A lower bound worked in full for the azidyl radical (N₃) with N1–N2–N3 at 90°, (5e, 4o)

The model geometry is linear, with these bond lengths in Å: N1–N2, N2–N3 1.17. From there the angle N1–N2–N3 is set to 90°. H is the Coulomb Hamiltonian of 5 electrons in the 4 natural orbitals of a ²A₂ CASSCF/cc-pVDZ solution, with 8 inner orbitals (5 a₁, 3 b₂) kept full.

Orbitals (C2v labels; main atomic weights):
1 (b₂): nonbonding; N1/N3 2s 67%, N1/N3 2p 32%
2 (b₁): π(N–N); N2 2p 56%, N1/N3 2p 43%
3 (a₂): nonbonding π; N1/N3 2p 99%
4 (b₁): π*(N–N); N1/N3 2p 57%, N2 2p 43%

With E_pq = Σ_σ a†_pσ a_qσ, and leaving out the constant energy of the nuclei and inner orbitals, H = Σ h_pq E_pq + ½ Σ (pq|rs)(E_pq E_rs − δ_qr E_ps). The integrals below, rounded to whole millihartrees (mEh), define this finite model, whose lower bounds say nothing about the continuum. Those not related to them by permutation symmetry are zero.
h₁₁ = −2460, h₂₂ = −2438, h₃₃ = −2095, h₄₄ = −1937, h₂₄ = −46
(11|11) = 565, (22|22) = 539, (33|33) = 502, (44|44) = 540, (11|22) = 404, (11|33) = 480, (11|44) = 437, (22|33) = 443, (22|44) = 525, (33|44) = 463
(12|12) = 19, (13|13) = 60, (14|14) = 36, (23|23) = 99, (24|24) = 130, (34|34) = 126
(11|24) = 74, (12|14) = 25, (22|24) = −77, (23|34) = 105, (24|33) = 59, (24|44) = −59

Enclose its lowest doublet energy E by a trial state and a certificate short enough to check.

Energy bounds are rounded outwards (lower ones down, upper ones up), and floors on eigenvalues and the certificate's constant are rounded down. Gaps come from the printed energies.

The determinant Φ with occupations |2210⟩ has E₀ = 2h₁₁ + 2h₂₂ + h₃₃ + (11|11) + (22|22) + 4(11|22) + 2(11|33) + 2(22|33) − 2(12|12) − (13|13) − (23|23) = −7522. These orthogonal functions have its spin:
E₄₃E₃₂Φ, with squared norm 2 and coupling to Φ h₂₄ + 2(11|24) − (12|14) + (22|24) + (23|34) + (24|33) = 164
E₄₂²Φ/2, with coupling to Φ (24|24) = 130, lies −2h₂₂ + 2h₄₄ − (22|22) + (44|44) − 4(11|22) + 4(11|44) − 2(22|33) + 2(33|44) + 2(12|12) − 2(14|14) + (23|23) − (34|34) = 1114 above it
E₄₁²Φ/2, with coupling to Φ (14|14) = 36
On Φ and these, H − E₀ has the lower triangle [0; 164, 1333; 130, −133, 1114; 36, −25, 19, 1183]. The coefficients 1, −0.13, −0.13, −0.03 give E ≤ −7522 − 40.7232/1.0516 ≤ −7560.72. Full CI, which is numerically exact, gives E ≤ −7568.035, so the correlation energy E₀ − E is 46.035 mEh.

On 5 electrons, H is a sum over pairs of K = (h + h′)/4 + v, where h and h′ act on the pair's two electrons and v is their repulsion. A doublet has on average 4 singlet and 6 triplet pairs. Each costs at least K's lowest eigenvalue for its spin (the D condition). The normalized pair 11 has 2×(−2460)/4 + 565 = −665.0, and 12 has (−2460 − 2438)/4 + 404 ± 19. Here are K's blocks, as rounded lower triangles, each with a floor on its eigenvalues that was proved by exact elimination.
Singlet 11, 22, 24, 33, 44: [−665.0; 19.0, −680.0; 35.4, −125.2, −438.8; 60.0, 99.0, 148.5, −545.5; 36.0, 130.0, −99.7, 126.0, −428.5] ≥ −821.5
Singlet 12, 14: [−801.5; 87.5, −626.3] ≥ −837.8
Singlet 13: at least −598.8
Singlet 23, 34: [−591.3; 152.5, −419.0] ≥ −680.4
Triplet 12, 14: [−839.5; 37.5, −698.3] ≥ −848.9
Triplet 13: at least −718.8
Triplet 23, 34: [−789.3; 57.5, −671.0] ≥ −812.7
Triplet 24: at least −698.8
So E ≥ −4×837.8 − 6×848.9 = −8444.6, a gap of 1904% of the correlation energy.

Holes give the Q condition. The full shell has the Fock elements F₁₁ = −2460 + 565 + 2×404 − 19 + 2×480 − 60 + 2×437 − 36 = 632, F₂₂ = −2438 + 539 + 2×404 − 19 + 2×443 − 99 + 2×525 − 130 = 597, F₃₃ = −2095 + 502 + 2×480 − 60 + 2×443 − 99 + 2×463 − 126 = 894, F₄₄ = −1937 + 540 + 2×437 − 36 + 2×525 − 130 + 2×463 − 126 = 1161 and F₂₄ = −46, and the energy tr(h + F) = −5646. Its 3 holes have −F for h and the same repulsion, and form 1.5 singlet and 1.5 triplet pairs.
Singlet 11, 22, 24, 33, 44: [−67.0; 19.0, −58.0; 35.4, −76.4, −224.0; 60.0, 99.0, 148.5, −392.0; 36.0, 130.0, −50.9, 126.0, −621.0] ≥ −706.9
Singlet 12, 14: [−191.5; 122.0, −423.5] ≥ −475.9
Singlet 13: −223.0
Singlet 23, 34: [−203.5; 187.0, −438.5] ≥ −541.9
Triplet 12, 14: [−229.5; 72.0, −495.5] ≥ −513.8
Triplet 13: −343.0
Triplet 23, 34: [−401.5; 23.0, −690.5] ≥ −692.4
Triplet 24: −484.0
So E ≥ −5646 − 1.5×706.9 − 1.5×692.4 ≥ −7745.0, a gap of 384%.

Subtracting squares first does better. Let γ_pq = ⟨E_pq⟩ and Γ_pq,rs = Σ_στ ⟨a†_pσ a†_qτ a_sτ a_rσ⟩ = Γ_qp,sr = Γ_rs,pq in a real state, so that ⟨H⟩ = Σ h_pq γ_pq + ½ Σ (pr|qs) Γ_pq,rs. ‖B‖² is ⟨B†B⟩ summed over any spin components, P†_pq = a†_p↑a†_q↓ + a†_q↑a†_p↓ (one term if p = q), and σ_pq = a†_p σ a_q with Pauli's matrices.
s₁ = ‖P†₂₄ − 0.92P†₂₂ − 0.17P†₄₄‖² = 2.8753 − 1.8464γ₂₂ − 1.0289γ₄₄ + 2.18γ₂₄ + 0.4232Γ₂₂,₂₂ + Γ₂₄,₂₄ + Γ₂₄,₄₂ + 0.01445Γ₄₄,₄₄ − 1.84Γ₂₂,₂₄ + 0.1564Γ₂₂,₄₄ − 0.34Γ₂₄,₄₄
s₂ = ‖E₂₃ + 0.83E₃₄ + 0.31E₄₃ + 0.29E₃₂‖² = 0.0841γ₂₂ + 1.0961γ₃₃ + 0.6889γ₄₄ + 0.4814γ₂₄ + 1.0841Γ₂₃,₃₂ + 0.785Γ₃₄,₄₃ + 0.58Γ₂₂,₃₃ + 1.1014Γ₂₃,₃₄ + 1.8398Γ₂₄,₃₃ + 0.5146Γ₃₃,₄₄
s₃ = ‖P†₁₁ + 0.19P†₃₃ + 0.11P†₄₄‖² = 1.0482 − γ₁₁ − 0.0361γ₃₃ − 0.0121γ₄₄ + 0.5Γ₁₁,₁₁ + 0.01805Γ₃₃,₃₃ + 0.00605Γ₄₄,₄₄ + 0.19Γ₁₁,₃₃ + 0.11Γ₁₁,₄₄ + 0.0209Γ₃₃,₄₄
s₄ = ‖E₁₂ + 0.14E₂₁ − 0.13E₁₄ + 0.09E₄₁‖² = 0.0277γ₁₁ + γ₂₂ + 0.0169γ₄₄ − 0.26γ₂₄ + 1.0196Γ₁₂,₂₁ + 0.025Γ₁₄,₄₁ + 0.28Γ₁₁,₂₂ + 0.1436Γ₁₁,₂₄ − 0.0234Γ₁₁,₄₄ − 0.2348Γ₁₂,₄₁
s₅ = ‖P†₁₄ + 0.35P†₁₂‖² = 2.245 − 1.1225γ₁₁ − 0.1225γ₂₂ − γ₄₄ − 0.7γ₂₄ + 0.1225Γ₁₂,₁₂ + 0.1225Γ₁₂,₂₁ + Γ₁₄,₁₄ + Γ₁₄,₄₁ + 0.7Γ₁₂,₁₄ + 0.7Γ₁₂,₄₁
s₆ = ‖P†₁₃‖² = 2 − γ₁₁ − γ₃₃ + Γ₁₃,₁₃ + Γ₁₃,₃₁
s₇ = ‖σ₂₄ − 0.14σ₄₂ − 0.1σ₃₃‖² = 0.0588γ₂₂ + 0.03γ₃₃ + 3γ₄₄ − 2.0392Γ₂₄,₂₄ − 1.0196Γ₂₄,₄₂ − 0.03Γ₃₃,₃₃ + 0.84Γ₂₂,₄₄ + 0.344Γ₂₃,₃₄ + 0.172Γ₂₃,₄₃
s₈ = ‖P†₂₂ + 0.94P†₂₄ + 0.13P†₄₄‖² = 2.7841 − 1.8836γ₂₂ − 0.9005γ₄₄ − 2.1244γ₂₄ + 0.5Γ₂₂,₂₂ + 0.8836Γ₂₄,₂₄ + 0.8836Γ₂₄,₄₂ + 0.00845Γ₄₄,₄₄ + 1.88Γ₂₂,₂₄ + 0.13Γ₂₂,₄₄ + 0.2444Γ₂₄,₄₄

In ⟨H⟩ − 127s₁ − 145s₂ − 306.1s₃ − 65s₄ − 92.3s₅ − 118.5s₆ − 85.4s₇ − 12s₈, these coefficients change:
constant: −2.8753×127 − 1.0482×306.1 − 2.245×92.3 − 2×118.5 − 2.7841×12 ≥ −1163.64
γ₁₁: −2460 + 306.1 − 0.0277×65 + 1.1225×92.3 + 118.5 ≈ −1933.59
γ₂₂: −2438 + 1.8464×127 − 0.0841×145 − 65 + 0.1225×92.3 − 0.0588×85.4 + 1.8836×12 ≈ −2251.81
γ₃₃: −2095 − 1.0961×145 + 0.0361×306.1 + 118.5 − 0.03×85.4 ≈ −2126.95
γ₄₄: −1937 + 1.0289×127 − 0.6889×145 + 0.0121×306.1 − 0.0169×65 + 92.3 − 3×85.4 + 0.9005×12 ≈ −2056.71
γ₂₄: −92 − 2.18×127 − 0.4814×145 + 0.26×65 + 0.7×92.3 + 2.1244×12 ≈ −331.66
Γ₁₁,₁₁: 282.5 − 0.5×306.1 = 129.45
Γ₁₂,₁₂: 404 − 0.1225×92.3 ≈ 392.69
Γ₁₂,₂₁: 19 − 1.0196×65 − 0.1225×92.3 ≈ −58.58
Γ₁₃,₁₃: 480 − 118.5 = 361.5
Γ₁₃,₃₁: 60 − 118.5 = −58.5
Γ₁₄,₁₄: 437 − 92.3 = 344.7
Γ₁₄,₄₁: 36 − 0.025×65 − 92.3 ≈ −57.93
Γ₂₂,₂₂: 269.5 − 0.4232×127 − 0.5×12 ≈ 209.75
Γ₂₃,₃₂: 99 − 1.0841×145 ≈ −58.19
Γ₂₄,₂₄: 525 − 127 + 2.0392×85.4 − 0.8836×12 ≈ 561.54
Γ₂₄,₄₂: 130 − 127 + 1.0196×85.4 − 0.8836×12 ≈ 79.47
Γ₃₃,₃₃: 251 − 0.01805×306.1 + 0.03×85.4 ≈ 248.04
Γ₃₄,₄₃: 126 − 0.785×145 ≈ 12.18
Γ₄₄,₄₄: 270 − 0.01445×127 − 0.00605×306.1 − 0.00845×12 ≈ 266.21
Γ₁₁,₂₂: 19 − 0.28×65 = 0.8
Γ₁₁,₂₄: 50 − 0.1436×65 ≈ 40.67
Γ₁₁,₃₃: 60 − 0.19×306.1 ≈ 1.84
Γ₁₁,₄₄: 36 − 0.11×306.1 + 0.0234×65 = 3.85
Γ₁₂,₁₄: 148 − 0.7×92.3 = 83.39
Γ₁₂,₄₁: 50 + 0.2348×65 − 0.7×92.3 ≈ 0.65
Γ₂₂,₂₄: −154 + 1.84×127 − 1.88×12 = 57.12
Γ₂₂,₃₃: 99 − 0.58×145 = 14.9
Γ₂₂,₄₄: 130 − 0.1564×127 − 0.84×85.4 − 0.13×12 ≈ 36.84
Γ₂₃,₃₄: 210 − 1.1014×145 − 0.344×85.4 ≈ 20.92
Γ₂₃,₄₃: 118 − 0.172×85.4 ≈ 103.31
Γ₂₄,₃₃: 210 − 1.8398×145 ≈ −56.77
Γ₂₄,₄₄: −118 + 0.34×127 − 0.2444×12 ≈ −77.75
Γ₃₃,₄₄: 126 − 0.5146×145 − 0.0209×306.1 ≈ 44.99
Sharing each, unrounded, among its equal moments gives new integrals, and a new K.
Singlet 11, 22, 24, 33, 44: [−707.90; 0.80, −706.40; 28.76, −18.24, −436.12; 1.84, 14.90, −40.14, −567.40; 3.85, 36.84, −113.61, 44.99, −495.93] ≥ −713.11
Singlet 12, 14: [−712.24; 0.56, −710.80] ≥ −712.44
Singlet 13: at least −712.14
Singlet 23, 34: [−709.88; 20.66, −570.74] ≥ −712.89
Triplet 12, 14: [−595.08; −0.09, −594.95] ≥ −595.13
Triplet 13: at least −595.14
Triplet 23, 34: [−593.50; 0.26, −595.09] ≥ −595.14
Triplet 24: at least −595.06
So E ≥ −1163.64 − 4×713.11 − 6×595.14 = −7586.92, a gap of 41%, and with the short trial state −7586.92 ≤ E ≤ −7560.72.

What each square buys, with the weights optimized afresh each time:
square | E ≥ with those up to it | E ≥ with all but it
s₁ | −8245 | −7925
s₂ | −8060 | −8172
s₃ | −7972 | −7856
s₄ | −7838 | −7825
s₅ | −7739.0 | −7675.3
s₆ | −7688.5 | −7738.4
s₇ | −7608.2 | −7672.9
s₈ | −7586.1 | −7608.2

A semidefinite program over all squares of aa, a†a† and a†a (DQG) certifies −7570.90 (a gap of 6.2%, in 0.03 s). Adding T1 and T2′, the sums of two squares of cubic operators whose three-electron terms cancel, gives −7568.036 (exact but for rounding).